Ground state of a quantum graph with one independent loop and six Dirichlet ends

The wires are AB, AC, BC, BD, DE, EF, EG, FH, GJ, HI, HK, JL, JM, AO, CO, DO, FO, GO, HO of length 1. On each, the Hamiltonian is −d²/dx². At an end marked O, ψ = 0. At the vertices A to M, ψ is continuous and its outgoing slopes add up to zero. Bound the lowest level λ₁.

Bounds are rounded outwards (lower ones down, upper ones up), and the tabulated energies are rounded up. Gaps come from the printed bounds.

The total length is 19, and cutting GJ, HI, HK, JL or JM would isolate a part from O, so rearrangement onto an interval with one free end gives λ₁ ≥ π²/1444 ≥ 0.00683.

The torsion function w solves −w″ = 1. Its vertex values, named after the vertices, obey Σ(own − neighbour's)/ℓ = Σℓ/2, summed over a vertex's wires, of lengths ℓ:

6A − 2B − 2C = 3
−2A + 6B − 2C − 2D = 3
−2A − 2B + 6C = 3
−2B + 6D − 2E = 3
−2D + 6E − 2F − 2G = 3
−2E + 6F − 2H = 3
−2E + 6G − 2J = 3
−F + 4H − I − K = 2
−2H + 2I = 1
−2G + 6J − 2L − 2M = 3
−2H + 2K = 1
−2J + 2L = 1
−2J + 2M = 1

So (A, B, C, D, E, F, G, H, I, J, K, L, M) = (73, 95, 73, 88, 118, 88, 127, 95, 112, 212, 112, 229, 229)/34.

wire | ℓ | w, with x from the first end | maximum | ∫w | ∫w²
AB | 1 | 73/34 + 39x/34 − x²/2 | 95/34 at B | 2.554 | 6.56
AC | 1 | 73/34 + x/2 − x²/2 | 2.272 at x = 1/2 | 2.230 | 4.98
BC | 1 | 95/34 − 5x/34 − x²/2 | 95/34 at B | 2.554 | 6.56
BD | 1 | 95/34 + 5x/17 − x²/2 | 2.837 at x = 5/17 | 2.775 | 7.70
DE | 1 | 44/17 + 47x/34 − x²/2 | 59/17 at E | 3.113 | 9.76
EF | 1 | 59/17 − 13x/34 − x²/2 | 59/17 at E | 3.113 | 9.76
EG | 1 | 59/17 + 13x/17 − x²/2 | 3.763 at x = 13/17 | 3.686 | 13.60
FH | 1 | 44/17 + 12x/17 − x²/2 | 2.837 at x = 12/17 | 2.775 | 7.70
GJ | 1 | 127/34 + 3x − x²/2 | 106/17 at J | 5.069 | 26.21
HI | 1 | 95/34 + x − x²/2 | 56/17 at I | 3.127 | 9.80
HK | 1 | 95/34 + x − x²/2 | 56/17 at K | 3.127 | 9.80
JL | 1 | 106/17 + x − x²/2 | 229/34 at L | 6.569 | 43.17
JM | 1 | 106/17 + x − x²/2 | 229/34 at M | 6.569 | 43.17
AO | 1 | 73/34 − 28x/17 − x²/2 | 73/34 at A | 1.157 | 1.72
CO | 1 | 73/34 − 28x/17 − x²/2 | 73/34 at C | 1.157 | 1.72
DO | 1 | 44/17 − 71x/34 − x²/2 | 44/17 at D | 1.377 | 2.46
FO | 1 | 44/17 − 71x/34 − x²/2 | 44/17 at F | 1.377 | 2.46
GO | 1 | 127/34 − 55x/17 − x²/2 | 127/34 at G | 1.951 | 4.97
HO | 1 | 95/34 − 39x/17 − x²/2 | 95/34 at H | 1.480 | 2.84

For a positive function, the least value of −w″/w is a lower bound (Barta), so λ₁ ≥ 1/max w ≥ 0.1484. As a trial state, w gives λ₁ ≤ ∫w/∫w² ≈ 55.76/214.9, at most 0.2595.

Grounding one more vertex (ψ = 0 there) gives a lowest level of at most λ₂. The new torsion function peaks at 6.616 for A, 6.472 for B, 6.616 for C, 257/42 for D, 5 for E, 257/42 for F, 3 for G, 6.472 for H, 6.616 for I, 43/14 for J, 6.616 for K, 3.144 for L and 3.144 for M. With G grounded it has A = 87/44, B = 27/11, C = 87/44, D = 21/11, E = 39/22, F = 21/11, H = 27/11, I = 65/22, J = 5/2, K = 65/22, L = 3, M = 3 and peaks at L and at M, so Barta gives λ₂ ≥ 0.333.

With more digits, the energy of w is 55.760/214.94 ≈ 0.2594, and its variance is 19/214.94 − 0.2594² ≈ 0.0211. Temple's bound is 0.2594 − 0.0211/(0.333 − 0.2594), which leaves nothing. Each further step solves −v″ = w and replaces w by v. The table gives its energy and variance, and Temple's bound both with λ₂ ≥ 0.333 and with λ₂ ≥ 0.442, which an exact count of levels proves.

step | upper | variance | lower, with 0.333 | with 0.442 | smaller gap/upper | time so far
1 | 0.2595 | 0.0211 | no bound | 0.1438 | 45% | <1 ms
2 | 0.21745 | 0.00307 | 0.1908 | 0.2037 | 6.3% | 3 ms
3 | 0.20751 | 0.000654 | 0.2022 | 0.2047 | 1.4% | 5 ms
4 | 0.205404 | 0.000135 | 0.20434 | 0.20483 | 0.28% | 8 ms

With the bound on λ₂ at 2.15 times the last energy, this converges slowly. On a wire of length ℓ, a solution of energy k² is fixed by its end values, which allows an exact count. The number of levels below k² is Σ⌊kℓ/π⌋ plus the number of negative Gaussian pivots of the vertex matrix with diagonal Σ cot kℓ and off-diagonals −1/sin kℓ.

Here every kℓ is below π, so only the pivots count.

k | pivots, A to M | count
0.4526 | 6.17, 5.32, 3.48, 4.67, 5.05, 5.13, 4.92, 7.16, 1.33, 5.10, 0.923, 1.03, 5.0×10⁻⁵ | 0
0.4527 | 6.17, 5.32, 3.47, 4.66, 5.05, 5.13, 4.92, 7.16, 1.33, 5.10, 0.922, 1.03, −0.00048 | 1

The count alone gives 0.204846 ≤ λ₁ ≤ 0.204938.